Ground-state bootstrap of a circuit of six Josephson junctions on three islands

Superconducting islands 1, 2 and 3 and the ground, 0, are joined by the junctions 1–0, 1–2 (flux phase π), 1–3 (flux phase π), 2–0 (area 0.5), 2–3 (flux phase π) and 3–0. A junction of the default area, 1, has capacitance C and Josephson energy 15, in units of e²/2C. A further capacitance 2C joins each of 1–2 and 2–3. H = 4nᵀc⁻¹n + V, where c is the capacitance matrix in units of C, nⱼ = −i ∂/∂φⱼ counts Cooper pairs, with no cut-off, and
  V = −15 cos φ₁ − 7.5 cos φ₂ − 15 cos φ₃ + 15 cos(φ₁ − φ₃) + 15 cos(φ₁ − φ₂) + 15 cos(φ₂ − φ₃).
Bound the ground energy E₀ on both sides.

Bounds, including derived ones, are rounded outwards (lower ones down, upper ones up). Gaps and growth factors come from the printed numbers.

Here c = [5, −3, −1; −3, 6.5, −3; −1, −3, 5], so the charging energy is (47n₁² + 72n₁n₂ + 62n₁n₃ + 48n₂² + 72n₂n₃ + 47n₃²)/24. The ground state is invariant under (φ₁, φ₂, φ₃) → (−φ₁, −φ₂, −φ₃) and (φ₁, φ₃) → (φ₃, φ₁). For an angle θ, write i[H, θ] = 2κm with [θ, m] = i, and V′ = i[m, V]. The stationarity of m sin tθ is the recursion 2κt⟨m cos tθ m⟩ = ⟨V′ sin tθ⟩ − ½κt³⟨cos tθ⟩. For instance, at t = 1:
  θ = φ₁: κ = 47/24, m = (47n₁ + 36n₂ + 31n₃)/47, V′ = (705 sin φ₁ + 270 sin φ₂ + 465 sin φ₃ − 240 sin(φ₁ − φ₃) − 165 sin(φ₁ − φ₂) − 75 sin(φ₂ − φ₃))/47
    ⟨m cos θ m⟩ = (16920 − 2209⟨cos φ₁⟩ − 3960⟨cos φ₂⟩ − 5760⟨cos φ₃⟩ − 16920⟨cos 2φ₁⟩ − 6480⟨cos(φ₁ + φ₂)⟩ − 11160⟨cos(φ₁ + φ₃)⟩ + 11160⟨cos(φ₁ − φ₃)⟩ + 6480⟨cos(φ₁ − φ₂)⟩ + 5760⟨cos(2φ₁ − φ₃)⟩ + 3960⟨cos(2φ₁ − φ₂)⟩ + 1800⟨cos(φ₁ + φ₂ − φ₃)⟩ − 1800⟨cos(φ₁ − φ₂ + φ₃)⟩)/8836
  θ = φ₁ − φ₃: κ = 4/3, m = 0.5n₁ − 0.5n₃, V′ = 7.5 sin φ₁ − 7.5 sin φ₃ − 15 sin(φ₁ − φ₃) − 7.5 sin(φ₁ − φ₂) − 7.5 sin(φ₂ − φ₃)
    ⟨m cos θ m⟩ = (−90 + 45⟨cos φ₁⟩ + 45⟨cos φ₃⟩ − 8⟨cos(φ₁ − φ₃)⟩ − 45⟨cos(φ₁ − φ₂)⟩ − 45⟨cos(φ₂ − φ₃)⟩ − 45⟨cos(2φ₁ − φ₃)⟩ − 45⟨cos(φ₁ − 2φ₃)⟩ + 90⟨cos(2φ₁ − 2φ₃)⟩ + 45⟨cos(2φ₁ − φ₂ − φ₃)⟩ + 45⟨cos(φ₁ + φ₂ − 2φ₃)⟩)/32

For a real periodic F, H is the local energy ε = (H exp F)/exp F plus a positive form in the operators ∂ⱼ − ∂ⱼF. Take
  F = 1.4 cos φ₁ + 0.4 cos φ₂ + 1.4 cos φ₃ − 1.4 cos(φ₁ − φ₃) − 2.2 cos(φ₁ − φ₂) − 2.2 cos(φ₂ − φ₃)
  ∂₁F = −1.4 sin φ₁ + 1.4 sin(φ₁ − φ₃) + 2.2 sin(φ₁ − φ₂)
  ∂₂F = −0.4 sin φ₂ − 2.2 sin(φ₁ − φ₂) + 2.2 sin(φ₂ − φ₃)
  ∂₃F = −1.4 sin φ₃ − 1.4 sin(φ₁ − φ₃) − 2.2 sin(φ₂ − φ₃)
  ε = (−11932 − 12614 cos φ₁ − 4652 cos φ₂ − 12614 cos φ₃ + 2303 cos 2φ₁ + 1008 cos(φ₁ + φ₂) + 3038 cos(φ₁ + φ₃) + 11028 cos(φ₁ − φ₃) + 11998 cos(φ₁ − φ₂) + 192 cos 2φ₂ + 1008 cos(φ₂ + φ₃) + 11998 cos(φ₂ − φ₃) + 2303 cos 2φ₃ − 1568 cos(2φ₁ − φ₃) − 1694 cos(2φ₁ − φ₂) − 770 cos(φ₁ + φ₂ − φ₃) − 1568 cos(φ₁ − 2φ₃) + 1540 cos(φ₁ − φ₂ + φ₃) − 770 cos(φ₁ − φ₂ − φ₃) − 528 cos(φ₁ − 2φ₂) − 528 cos(2φ₂ − φ₃) − 1694 cos(φ₂ − 2φ₃) + 1568 cos(2φ₁ − 2φ₃) + 2464 cos(2φ₁ − φ₂ − φ₃) + 2783 cos(2φ₁ − 2φ₂) + 2464 cos(φ₁ + φ₂ − 2φ₃) + 1694 cos(φ₁ − 2φ₂ + φ₃) + 2783 cos(2φ₂ − 2φ₃))/1200
A sum of squares proves ε ≥ −30.77, so E₀ ≥ −30.77.

At level L, an operator O combines products of up to L of V's exponentials, and of up to L − 1 with one nⱼ. Every state has ⟨O†O⟩ ≥ 0, and the ground state is stationary and has ⟨O†[H, O]⟩ ≥ 0 too. The least and greatest ⟨H⟩ that they allow bound E₀, by exactly checked semidefinite duals. The gap is from the lower bound to the best trial energy, relative to the zero-point energy, E₀ − min V ≈ 7.41.

L | operators | lower, from ⟨O†O⟩ alone | lower | upper | gap | seconds
1 | 16 | −30.73 | −30.59 | none | 0.067 | 0.2
2 | 94 | −30.1017 | −30.0946 | −28.00 | 3.2×10⁻⁴ | 7

Trial states give E₀ ≤ −25.65 (a product state) and E₀ ≤ −30.0922 (all |nⱼ| ≤ 9). With constraints left out at level 2:

restriction | lower | distance from the best trial energy grows by
no exponential multiplies an nⱼ | −30.150 | ×24
only multiples of one term's angle | −30.0981 | ×2.5
no product of two exponentials | −30.114 | ×9.1
no new operator uses φ₁ or φ₃ | −30.104 | ×4.9
no new operator uses φ₁ − φ₃ | −30.0974 | ×2.2

The constraints bound other means too. The last two columns are uncertified.

mean of | certified at level 2, with ⟨H⟩ ≤ the trial energy | an optimum of ⟨O†O⟩ ≥ 0 at level 1 | product state
cos φ₁ | [0.82460, 0.82519] | 0.80 | 0.87
cos(φ₁ − φ₂) | [−0.86043, −0.85990] | −0.84 | −0.77
cos(φ₁ − φ₃) | [0.7061, 0.7075] | 0.61 | 0.76
cos φ₂ | [−0.82514, −0.82436] | −0.82 | −0.88
n₁² | [1.2435, 1.2467] | 1.05 | 0.92
n₁n₂ | [−1.0431, −1.0407] | −0.91 | 0 within 10⁻⁴

The mean of 15 cos(φ₁ − φ₃) and of −7.5 cos φ₂ is provably positive, so those terms are frustrated. O = 0.2 sin φ₁ − 0.2 sin φ₃ + sin(φ₁ − φ₃) − sin(φ₁ − φ₂) − sin(φ₂ − φ₃) has zero mean, ⟨O[H, O]⟩ ≤ 4.328 and ⟨O²⟩ ≥ 2.166, so E₁ − E₀ ≤ 1.999 (diagonalization gives 1.935). With a flux phase of 0 on junction 2–3 instead, level 2 and a trial state put E₀ in [−44.4995, −44.4943], lower by at least 14.3.